Bottom of the lowest band, from local energies, in a simple cubic lattice with space group Pm3̄m

A particle in the infinite continuum has H = −∇² + V, where

V = C₁ + 2.5 C₂ − 0.6 C₃
C₁ = cos x + cos y + cos z
C₂ = cos x cos y cos z
C₃ = cos 2x + cos 2y + cos 2z

Lengths are in units of a/2π and energies of (2πħ/a)²/2m, for a cube of side a. Reciprocal vectors G = (h, j, l) have integer entries, and |G|² = h² + j² + l². Bound the least energy E₀, which is measured from V's mean. “+ cyclic” adds the two images, under x → y → z → x, of all the terms before it in its sum.

Bounds are rounded outwards (lower ones down, upper ones up). Percentages come from the printed numbers.

Term by term, V ≥ v = −(1×3 + 2.5×1 + 0.6×3) = −7.3. To improve on E₀ ≥ −7.3, write H = (∇ + ∇S)†·(∇ + ∇S) + ε, with S real and periodic. Here ε = V + ∇²S − |∇S|² is the local energy of exp(−S). The first term is nonnegative and annihilates exp(−S), so min ε ≤ E₀ ≤ max ε (Barta).

Build S from C₁, C₂ and C₃. Each symmetrized wave C below has −∇²C = tC, so its coefficient in ∇Cᵢ·∇Cⱼ is that in CᵢCⱼ times (tᵢ + tⱼ − t)/2.

wave | t | size at most
C₁ | 1 | 3
C₂ | 3 | 1
C₃ | 4 | 3
C₄ = cos(x + y) + cos(x − y) + cyclic | 2 | 6
C₅ = cos 2x cos y + cos 2x cos z + cyclic | 5 | 6
C₆ = cos 2x cos y cos z + cyclic | 6 | 3
C₇ = cos(2x + 2y) + cos(2x − 2y) + cyclic | 8 | 6
C₈ = cos 3x + cos 3y + cos 3z | 9 | 3
C₉ = cos 3x cos y cos z + cyclic | 11 | 3
C₁₀ = cos 2x cos 2y cos 2z | 12 | 1
C₁₁ = cos 4x + cos 4y + cos 4z | 16 | 3

C₁² = 3/2 + C₄ + (1/2) C₃, so |∇C₁|² = 3/2 − (1/2) C₃
C₁C₂ = (1/4) C₄ + (1/2) C₆, so ∇C₁·∇C₂ = (1/4) C₄ − (1/2) C₆
C₁C₃ = (1/2) C₁ + C₅ + (1/2) C₈, so ∇C₁·∇C₃ = C₁ − C₈
C₂² = 1/8 + (1/8) C₃ + (1/16) C₇ + (1/8) C₁₀, so |∇C₂|² = 3/8 + (1/8) C₃ − (1/16) C₇ − (3/8) C₁₀
C₂C₃ = (3/2) C₂ + (1/2) C₉, so ∇C₂·∇C₃ = 3 C₂ − C₉
C₃² = 3/2 + C₇ + (1/2) C₁₁, so |∇C₃|² = 6 − 2 C₁₁

For S = s₁C₁ + s₂C₂ + s₃C₃, ε has mean −1.5 s₁² − 0.375 s₂² − 6 s₃², and its terms include C₁ times 1 − s₁ − 2 s₁s₃, C₂ times 2.5 − 3 s₂ − 6 s₂s₃ and C₃ times −0.6 − 4 s₃ + 0.5 s₁² − 0.125 s₂².

The coefficients 1, 5/6 and −0.15 would make ∇²S cancel V. Tuned for a term-by-term estimate, S = C₁ − 0.01 C₃ gives
ε = −1.5006 + 0.02 C₁ + 2.5 C₂ − 0.06 C₃ − 0.02 C₈ + 0.0002 C₁₁.
The waves add up to at most 2.801 in size, so E₀ ≥ −4.31.

Tuned for the true minimum, S = C₁ + 0.43 C₂ − 0.02 C₃ gives
ε = −1.5717375 + 0.04 C₁ + 1.2616 C₂ − 0.0431125 C₃ − 0.215 C₄ + 0.43 C₆ + 0.01155625 C₇ − 0.04 C₈ − 0.0172 C₉ + 0.0693375 C₁₀ + 0.0008 C₁₁.
Subdivision proves −3.02 ≤ ε ≤ −0.3 everywhere.

Since min ε is concave in S, it can be maximized numerically, and then proved by subdivision. The listed waves join S in order of their terms' sizes in the last ε above. The shortfall is measured from the upper end of −2.7877 ≤ E₀ ≤ −2.7876, which Ritz's method and a Schur complement give in 875 fully symmetric functions (the ground state is positive, so it has that symmetry).

waves in S | rounded coefficients of C₁, C₂, C₃ | E₀ ≥ | relative shortfall | time
C₁, C₂ and C₃ | 1.00, 0.43, −0.020 | −3.020 | 8.3% | 0.6 s
+ C₄, C₆ | 1.1, 0.49, 0.002 | −2.843 | 2.0% | 0.5 s
+ C₇, C₈, C₁₀ | 1.1, 0.48, 0.02 | −2.813 | 0.91% | 0.7 s
+ C₅, C₉, C₁₁ | 1.1, 0.41, 0.0006 | −2.801 | 0.48% | 0.8 s

Add one wave to C₁, C₂ and C₃ and optimize again, for six of the eight others. C₄ with a rounded coefficient of −0.017 gives E₀ ≥ −3.005 (removing 6.5% of the shortfall), C₆ with 0.047 gives −2.953 (29%), C₇ with 0.011 gives −2.931 (38%), C₈ with −0.013 gives −2.925 (41%), C₉ with −0.016 gives −2.924 (41%) and C₁₀ with 0.027 gives −2.937 (36%).

Second-order perturbation theory gives −1²×(3/2)/1 − 2.5²×(1/8)/3 − 0.6²×(3/2)/4 ≈ −1.895, which is provably too high, by about 32% of |E₀|.